Glauber dynamics of a lattice gas on the checkerboard lattice

Every site of the checkerboard lattice (each site has 4 axial bonds and 2 diagonal bonds) has a particle (●) or none (○). A configuration's weight has a factor 3/2 per axial bond with both ends occupied, 2 per diagonal bond with both ends occupied and 2 per particle. At rate 1 each site is redrawn given the rest. Bound the generator's least nonzero decay rate Δ, for all large periodic systems whose sides are multiples of 6 cells.

All bounds and ranges are rounded outwards (lower limits down, upper ones up). The percentage width comes from the printed bounds.

Dobrushin's bound. A one-site difference between two coupled copies heals at rate 1. It spreads to a neighbour no faster than its influence, the total variation by which it changes that neighbour's law. So Δ ≥ 1 − Σ influence. Throughout, outside neighbours are treated as independent, even if shared or adjacent, which only adds cases. A site's law, as one neighbour (the partner) changes, with one row for each value of its odds:
other neighbours | odds ●:○ without the partner | P(●) if the partner is ●, ○ | influence
axial bond (largest only):
axial ●●●, diagonal ○○ | 27:4 | 81/89, 27/31 | 108/2759
axial ●●○, diagonal ●○ | 9:1 | 27/29, 9/10 | 9/290
axial ●●○, diagonal ○○ | 9:2 | 27/31, 9/11 | 18/341
axial ●○○, diagonal ●○ | 6:1 | 9/10, 6/7 | 3/70
axial ●○○, diagonal ○○ | 3:1 | 9/11, 3/4 | 3/44
axial ○○○, diagonal ●● | 8:1 | 12/13, 8/9 | 4/117
axial ○○○, diagonal ●○ | 4:1 | 6/7, 4/5 | 2/35
axial ○○○, diagonal ○○ | 2:1 | 3/4, 2/3 | 1/12
diagonal bond (largest only):
axial ●●●●, diagonal ○ | 81:8 | 81/85, 81/89 | 324/7565
axial ●●●○, diagonal ○ | 27:4 | 27/29, 27/31 | 54/899
axial ●●○○, diagonal ● | 9:1 | 18/19, 9/10 | 9/190
axial ●●○○, diagonal ○ | 9:2 | 9/10, 9/11 | 9/110
axial ●○○○, diagonal ● | 6:1 | 12/13, 6/7 | 6/91
axial ●○○○, diagonal ○ | 3:1 | 6/7, 3/4 | 3/28
axial ○○○○, diagonal ● | 4:1 | 8/9, 4/5 | 4/45
axial ○○○○, diagonal ○ | 2:1 | 4/5, 2/3 | 2/15
Here 1 − (4·1/12 + 2·2/15) gives Δ ≥ 2/5.

Pairs. Minus the generator is a sum H of projectors hₓ = 1 − (conditional average over site x), which commute unless adjacent, so H² ≥ H + Σ{h,h′} over bonds. Also {h,h′} ≥ −c(h + h′), with c the two sites' maximal correlation given the rest. The largest distinct values:
bond | their odds without each other | joint weights | c²
axial | 2:1, 2:1 | [[6,2], [2,1]] | 2²/(8·3·8·3) = 1/144
diagonal | 2:1, 2:1 | [[8,2], [2,1]] | 4²/(10·3·10·3) = 4/225
So the largest c on each bond equals the largest influence, and this gains nothing on Dobrushin.

The coefficient of h may depend on the other sites, which h leaves alone. An exact check shows {h,h′} + ah + a′h′ ≥ 0 with these a, listed by the site's odds without its partner, for partner ●, ○:
diagonal bond: 81:4 → 0.03, −0.05; 81:8 → 0.06, −0.06; 27:2 → 0.04, −0.04; 27:4 → 0.09, −0.04; 9:1 → 0.07, −0.06; 9:2 → 0.16, −0.17; 6:1 → 0.11, −0.11; 3:1 → 0.35, −0.31; 4:1 → 0.24, −0.27; 2:1 → 1.7, 0.2
axial bond: 27:1 → 0.02, −0.02; 27:2 → 0.03, −0.04; 27:4 → 0.07, −0.1; 18:1 → 0.02, −0.03; 9:1 → 0.05, −0.06; 9:2 → 0.11, −0.08; 12:1 → 0.04, −0.04; 6:1 → 0.08, −0.11; 8:1 → 0.06, −0.08; 3:1 → 0.32, −0.33; 4:1 → 0.24, −0.32; 2:1 → 1.75, −0.06
Over its bonds, a site's a add up, for example, to 2·0.03 + 4·0.02 = 0.14 amid axial ●●●●, diagonal ●●; 2·0.04 − 0.02 + 3·0.02 = 0.12 amid axial ●●●○, diagonal ●●; −0.05 + 0.06 + 4·0.03 = 0.13 amid axial ●●●●, diagonal ●○; −0.04 + 0.09 − 0.04 + 3·0.05 = 0.16 amid axial ●●●○, diagonal ●○; 2·0.07 − 2·0.03 + 2·0.04 = 0.16 amid axial ●●○○, diagonal ●●; −0.06 + 0.16 − 2·0.06 + 2·0.08 = 0.14 amid axial ●●○○, diagonal ●○; −2·0.06 + 4·0.07 = 0.16 amid axial ●●●●, diagonal ○○. The largest possible sum is 0.16, so Δ ≥ 0.84.

Clusters. A semidefinite program shares the products in H² among the bonds and the connected sets of k sites, so that each set's Σb{h,h′} + Σah is ≥ 0 for every boundary. Then Δ ≥ 1 − Σa, summed over the sets that contain a site.
k | shapes | boundary cases | Δ ≥ (each a constant) | Δ ≥ (each a depends on the neighbours) | unknowns in the latter | seconds
2 | 2 | 133 | 0.399 | 0.886 | 44 | 0.07
3 | 4 | 2394 | 0.503 | 0.893 | 274 | 5
Without the positive products of non-neighbours, k = 3 gives 0.891.

Upper bound. Δ ≤ ⟨H²⟩/⟨H⟩ for any test function. Take Σεₓuₓ, with u = 1, 0 on ●, ○ and ε of one sign. With dₓ = hₓuₓ, the ratio is 1 + 2Σ_bonds Re(ε*ε′)⟨dd′⟩/Σ_sites |ε|²⟨d²⟩. Each average lies between its extremes over all boundary conditions of a surrounding patch:
patch | ⟨d²⟩ | ⟨dd′⟩ axial | ⟨dd′⟩ diagonal | Δ ≤
10 sites (0.02 s) | 0.0258 to 0.0327 | −0.000573 to −0.000331 | −0.00106 to −0.00064 | 0.921
14 sites (0.03 s) | 0.0258 to 0.0303 | −0.000485 to −0.000332 | −0.000882 to −0.000642 | 0.914
20 sites (0.6 s) | 0.0258 to 0.0273 | −0.0004 to −0.000333 | −0.000768 to −0.000644 | 0.905
Per cell, the last is 1 + (−8·0.000333 − 4·0.000644)/(2·0.0273). So 0.893 ≤ Δ ≤ 0.905, a width of 1.3% of the upper bound.